Density-matrix bounds for fluoroacetylene (HCCF) as the C2–F bond stretches, (10e, 8o)

The model geometry is linear, with these bond lengths in Å: C1–C2 1.20; C2–F 1.27; C1–H 1.07. From there C2–F is set to r = 1.1, 1.27, 1.5, 1.8, 2.2, 2.5 and 3.2 Å, the pieces moving rigidly. At each point H is the Coulomb Hamiltonian of 10 electrons in the 8 natural orbitals of a ¹A₁ CASSCF/cc-pVDZ solution, with 6 inner orbitals (6 a₁) kept full. This finite model is defined by its integrals in double precision, and its lower bounds say nothing about the continuum.

Orbitals at 1.27 Å (C2v labels; main atomic weights):
1 (b₁), 2 (b₂): F 2pπ
3 (a₁): σ(C2–F); F 2p 70%, C2 2p 18%
4 (b₁), 5 (b₂): π(C1–C2); C1 2p 53%, C2 2p 44%
6 (b₁), 7 (b₂): π*(C1–C2); C2 2p 49%, C1 2p 46%
8 (a₁): σ*(C2–F); C2 2p 30%, C2 2s 27%, F 2p 22%, non-valence 12%

E(r) is H's lowest singlet eigenvalue, in millihartree (mEh) from −175.653 hartree. The correlation energy will mean its depth below the restricted Hartree–Fock solution of H that is reached from Φ, the closed-shell determinant of these orbitals with most weight in that state. How do the lower bounds hold up along this path, and do MP2 or coupled cluster fall below them?

Energy bounds are rounded outwards (lower ones down, upper ones up), and MP2, CCSD and CCSD(T) energies towards E. The bounds' gaps, and the percentages that follow, come from the printed numbers.

⟨H⟩ is linear in the one- and two-electron density matrices (the moments), so its minimum under conditions that every state obeys is a lower bound, here certified in interval arithmetic. The minimizing moments are called the optimum. With annihilators a, occupations n = a†a and their total N, ⟨B†B⟩ ≥ 0 for any linear combination B of monomials aa (D), a†a† (Q) or a†a (G). For aaa (T1) or a†aa (T2), the three-electron terms cancel in ⟨B†B + BB†⟩ ≥ 0. The moments are spin-invariant, and obey the sum rules ⟨X(N − 10)⟩ = ⟨XS_z⟩ = 0 for X = 1 or a†a.

Full CI gives the trial state Ψ (¹A₁), which is numerically exact, so the gaps below are the lower bounds' own slack.
r | natural occupations | weight of Φ | correlation energy | E ≤
1.1 Å | 1.99 1.99 1.99 1.96 1.96 0.05 0.05 0.02 | 0.94 | 101 | −56.758
1.27 Å | 1.99 1.99 1.98 1.95 1.95 0.06 0.06 0.03 | 0.93 | 108 | −109.147
1.5 Å | 2.00 2.00 1.95 1.94 1.94 0.06 0.06 0.06 | 0.91 | 121 | −82.157
1.8 Å | 2.00 2.00 1.93 1.93 1.85 0.16 0.07 0.07 | 0.86 | 150 | −18.616
2.2 Å | 2.00 2.00 1.93 1.93 1.59 0.41 0.07 0.07 | 0.73 | 210 | 35.014
2.5 Å | 2.00 2.00 1.92 1.92 1.38 0.62 0.08 0.08 | 0.63 | 261 | 51.217
3.2 Å | 2.00 2.00 1.92 1.92 1.11 0.89 0.08 0.08 | 0.50 | 351 | 59.913

Lower bounds, with each gap as a share of the correlation energy:
r | DQ | DQG | DQG+T1 | DQG+T1+T2
1.1 Å | −373 (313%) | −63.09 (6.3%) | −60.49 (3.7%) | −57.332 (0.57%)
1.27 Å | −427 (294%) | −116.50 (6.8%) | −113.12 (3.7%) | −109.930 (0.73%)
1.5 Å | −439 (295%) | −91.25 (7.5%) | −86.66 (3.7%) | −83.092 (0.77%)
1.8 Å | −481 (308%) | −30.25 (7.8%) | −24.35 (3.8%) | −19.624 (0.67%)
2.2 Å | −490 (250%) | 21.17 (6.6%) | 29.78 (2.5%) | 33.994 (0.49%)
2.5 Å | −484 (205%) | 36.53 (5.6%) | 46.92 (1.6%) | 50.150 (0.41%)
3.2 Å | −478 (153%) | 45.74 (4.0%) | 56.69 (0.92%) | 58.761 (0.33%)
mean seconds | 0.07 | 0.1 | 0.3 | 1.8

Next is the DQG optimum, uncertified. An eigenvalue is the least value of a condition's mean square over B with coefficients of norm 1 (– if above −10⁻⁵). At 2.5 Å and 3.2 Å another singlet is so close that the optimum may resemble a mixture of states.
r | DQG gap | largest difference from Ψ's occupations | T1 eigenvalue | T2 eigenvalue | gap closed by T1
1.1 Å | 6.332 | 0.0059 | −0.0026 | −0.0041 | 41%
1.27 Å | 7.353 | 0.0069 | −0.0041 | −0.0060 | 46%
1.5 Å | 9.093 | 0.0097 | −0.0075 | −0.012 | 50%
1.8 Å | 11.634 | 0.017 | −0.012 | −0.020 | 51%
2.2 Å | 13.844 | 0.042 | −0.019 | −0.027 | 62%
2.5 Å | 14.687 | 0.051 | −0.022 | −0.030 | 71%
3.2 Å | 14.173 | 0.050 | −0.020 | −0.029 | 77%

At 1.27 Å, Ψ has the leading weights |22222000⟩ 0.931, |22211110⟩ 0.020, |22202200⟩ 0.014 (digits are occupations of that point's natural orbitals, in order). The DQG optimum violates T2, for example on orbitals 3 [σ(C2–F)], 4 [π(C1–C2)], 6 [π*(C1–C2)] and 8 [σ*(C2–F)]. Take B₁ = a†₆↓a₈↑a₄↑ and B₂ = a†₈↓a₈↑a₃↑ (braces are anticommutators).
rounded mean of | Ψ | DQG
{B₁†, B₁} = n₄↑(1−n₆↓)n₈↑ + (1−n₄↑)n₆↓(1−n₈↑) = n₆↓ − n₄↑n₆↓ + n₄↑n₈↑ − n₆↓n₈↑ | 0.0264 | 0.0281
{B₂†, B₂} = n₃↑n₈↑(1−n₈↓) + (1−n₃↑)(1−n₈↑)n₈↓ | 0.0009 | −0.0002
{B₁†, B₂} = −[n₈↑ + (1−n₈↑)]a†₄↑a†₈↓a₆↓a₃↑ = −a†₄↑a†₈↓a₆↓a₃↑ | −0.0029 | −0.0061
The last column's −0.0002 for B₂ is already impossible, and the cross term makes it worse. For B = B₁ + 3B₂, ⟨B†B + BB†⟩ = 0.0281 − 9×0.0002 − 6×0.0061 = −0.0103, against 0.0171 in Ψ. Alone, this 2×2 block gives E ≥ −116.26, closing 3.3% of the gap.

That optimum also violates T1, for example on orbitals 3 [σ(C2–F)], 4 [π(C1–C2)], 6 [π*(C1–C2)] and 8 [σ*(C2–F)]. Take B₁ = a₈↓a₈↑a₄↑ and B₂ = a₈↑a₆↓a₃↑.
rounded mean of | Ψ | DQG
{B₁†, B₁} = n₄↑n₈↑n₈↓ + (1−n₄↑)(1−n₈↑)(1−n₈↓) = 1 − n₄↑ − n₈↑ − n₈↓ + n₄↑n₈↑ + n₄↑n₈↓ + n₈↑n₈↓ | 0.0333 | 0.0364
{B₂†, B₂} = n₃↑n₆↓n₈↑ + (1−n₃↑)(1−n₆↓)(1−n₈↑) | 0.0007 | 0.0003
{B₁†, B₂} = −[n₈↑ + (1−n₈↑)]a†₄↑a†₈↓a₆↓a₃↑ = −a†₄↑a†₈↓a₆↓a₃↑ | −0.0029 | −0.0061
In the last column the cross term's size exceeds the Cauchy–Schwarz limit √(0.0364×0.0003) = 0.0033. For B = B₁ + 4B₂, ⟨B†B + BB†⟩ = 0.0364 + 16×0.0003 − 8×0.0061 = −0.0076, against 0.0213 in Ψ. Alone, this 2×2 block gives E ≥ −116.47, closing 0.4% of the gap.

At 2.5 Å, where the DQG gap is largest in mEh, Ψ has the leading weights |22222000⟩ 0.634, |22220200⟩ 0.277, |22112011⟩ 0.015. The DQG optimum violates T2, for example on orbitals 4 [π(C1–C2)] and 7, 8 [π*(C1–C2)]. Take B₁ = a†₇↑a₈↑a₄↑ and B₂ = a†₇↓a₈↑a₄↓.
rounded mean of | Ψ | DQG
{B₁†, B₁} = n₄↑(1−n₇↑)n₈↑ + (1−n₄↑)n₇↑(1−n₈↑) = n₇↑ − n₄↑n₇↑ + n₄↑n₈↑ − n₇↑n₈↑ | 0.007 | −0.002
{B₂†, B₂} = n₄↓(1−n₇↓)n₈↑ + (1−n₄↓)n₇↓(1−n₈↑) | 0.008 | −0.003
{B₁†, B₂} = −[n₈↑ + (1−n₈↑)]a†₄↑a†₇↓a₇↑a₄↓ = −a†₄↑a†₇↓a₇↑a₄↓ | −0.003 | −0.007
The last column's −0.003 for B₂ is already impossible, and the cross term makes it worse. For B = B₁ + B₂, ⟨B†B + BB†⟩ = −0.002 − 0.003 − 2×0.007 = −0.019, against 0.009 in Ψ. Alone, this 2×2 block gives E ≥ 37.09, closing 3.8% of the gap.

That optimum also violates T1, for example on orbitals 3 [π(C1–C2)], 5 [σ(C2–F)], 6 [σ*(C2–F)] and 7 [π*(C1–C2)]. Take B₁ = a₆↓a₆↑a₃↑ and B₂ = a₇↓a₆↑a₅↑.
rounded mean of | Ψ | DQG
{B₁†, B₁} = n₃↑n₆↑n₆↓ + (1−n₃↑)(1−n₆↑)(1−n₆↓) = 1 − n₃↑ − n₆↑ − n₆↓ + n₃↑n₆↑ + n₃↑n₆↓ + n₆↑n₆↓ | 0.309 | 0.295
{B₂†, B₂} = n₅↑n₆↑n₇↓ + (1−n₅↑)(1−n₆↑)(1−n₇↓) | 0.013 | 0.000
{B₁†, B₂} = [n₆↑ + (1−n₆↑)]a†₃↑a†₆↓a₇↓a₅↑ = a†₃↑a†₆↓a₇↓a₅↑ | −0.045 | −0.056
In the last column B₂ has a mean square of about zero, which by Cauchy–Schwarz leaves no room for such a cross term. For B = B₁ + 4B₂, ⟨B†B + BB†⟩ = 0.295 + 16×0.000 − 8×0.056 = −0.153, against 0.157 in Ψ. Alone, this 2×2 block gives E ≥ 36.97, closing 3.0% of the gap.

At 3.2 Å, Ψ has the leading weights |22222000⟩ 0.504, |22220200⟩ 0.403, |22211101⟩ 0.015. The DQG optimum violates T2, for example on orbitals 3, 4 [π(C1–C2)] and 7, 8 [π*(C1–C2)]. Take B₁ = a†₃↓a₄↓a₄↑ and B₂ = a†₇↑a₈↑a₄↑.
rounded mean of | Ψ | DQG
{B₁†, B₁} = (1−n₃↓)n₄↑n₄↓ + n₃↓(1−n₄↑)(1−n₄↓) = n₃↓ − n₃↓n₄↑ − n₃↓n₄↓ + n₄↑n₄↓ | 0.046 | 0.069
{B₂†, B₂} = n₄↑(1−n₇↑)n₈↑ + (1−n₄↑)n₇↑(1−n₈↑) | 0.008 | 0.000
{B₁†, B₂} = [n₄↑ + (1−n₄↑)]a†₄↓a†₇↑a₈↑a₃↓ = a†₄↓a†₇↑a₈↑a₃↓ | −0.015 | −0.022
In the last column B₂ has a mean square of about zero, which by Cauchy–Schwarz leaves no room for such a cross term. For B = B₁ + 3B₂, ⟨B†B + BB†⟩ = 0.069 + 9×0.000 − 6×0.022 = −0.063, against 0.028 in Ψ. Alone, this 2×2 block, the better of two tried, gives E ≥ 46.36, closing 4.4% of the gap.

MP2, CCSD (iterated from the CISD amplitudes) and CCSD(T) are floating-point values for the same H, on the restricted Hartree–Fock solution that Φ relaxes to. A value below a lower bound is marked with the first rung that shows it. A ? means that the printed bounds do not decide. Unmarked values lie above E.
r | HOMO–LUMO gap (hartree) | MP2 | CCSD | CCSD(T)
1.1 Å | 0.77 | −42.2 | −53.8 | −56.43
1.27 Å | 0.75 | −90.0 | −106.7 | −108.55
1.5 Å | 0.74 | −56.0 | −80.1 | −81.18
1.8 Å | 0.56 | 22.5 | −16.99 | −17.68
2.2 Å | 0.41 | 106.1 | 35.29 | 34.74 ?
2.5 Å | 0.34 | 140.1 | 50.33 ? | 49.62 < DQG+T1+T2
3.2 Å | 0.23 | 132.2 | 57.1 < DQG+T1+T2 | 55.9 < DQG+T1
CCSD(T) is below this H's exact energy at 2.5 Å and 3.2 Å, at 3.2 Å by at least 58.761 − 55.9 = 2.861 mEh (0.82% of the correlation energy). CCSD is below this H's exact energy at 3.2 Å, by at least 58.761 − 57.1 = 1.661 mEh (0.47% of the correlation energy).

One point's lower bound and another's upper bound enclose E(3.2 Å) − E(1.27 Å), which the trial energies put at 169.06.
conditions | at least | at most | width over that
DQG | 45.74 − (−109.147) = 154.887 | 59.913 − (−116.50) = 176.413 | 13%
DQG+T1 | 56.69 − (−109.147) = 165.837 | 59.913 − (−113.12) = 173.033 | 4.3%
DQG+T1+T2 | 58.761 − (−109.147) = 167.908 | 59.913 − (−109.930) = 169.843 | 1.1%
DQG proves that 1.27 Å is the lowest of these points in this orbital space, whereas DQ cannot rule out 1.1 Å, 1.5 Å, 1.8 Å, 2.2 Å, 2.5 Å or 3.2 Å.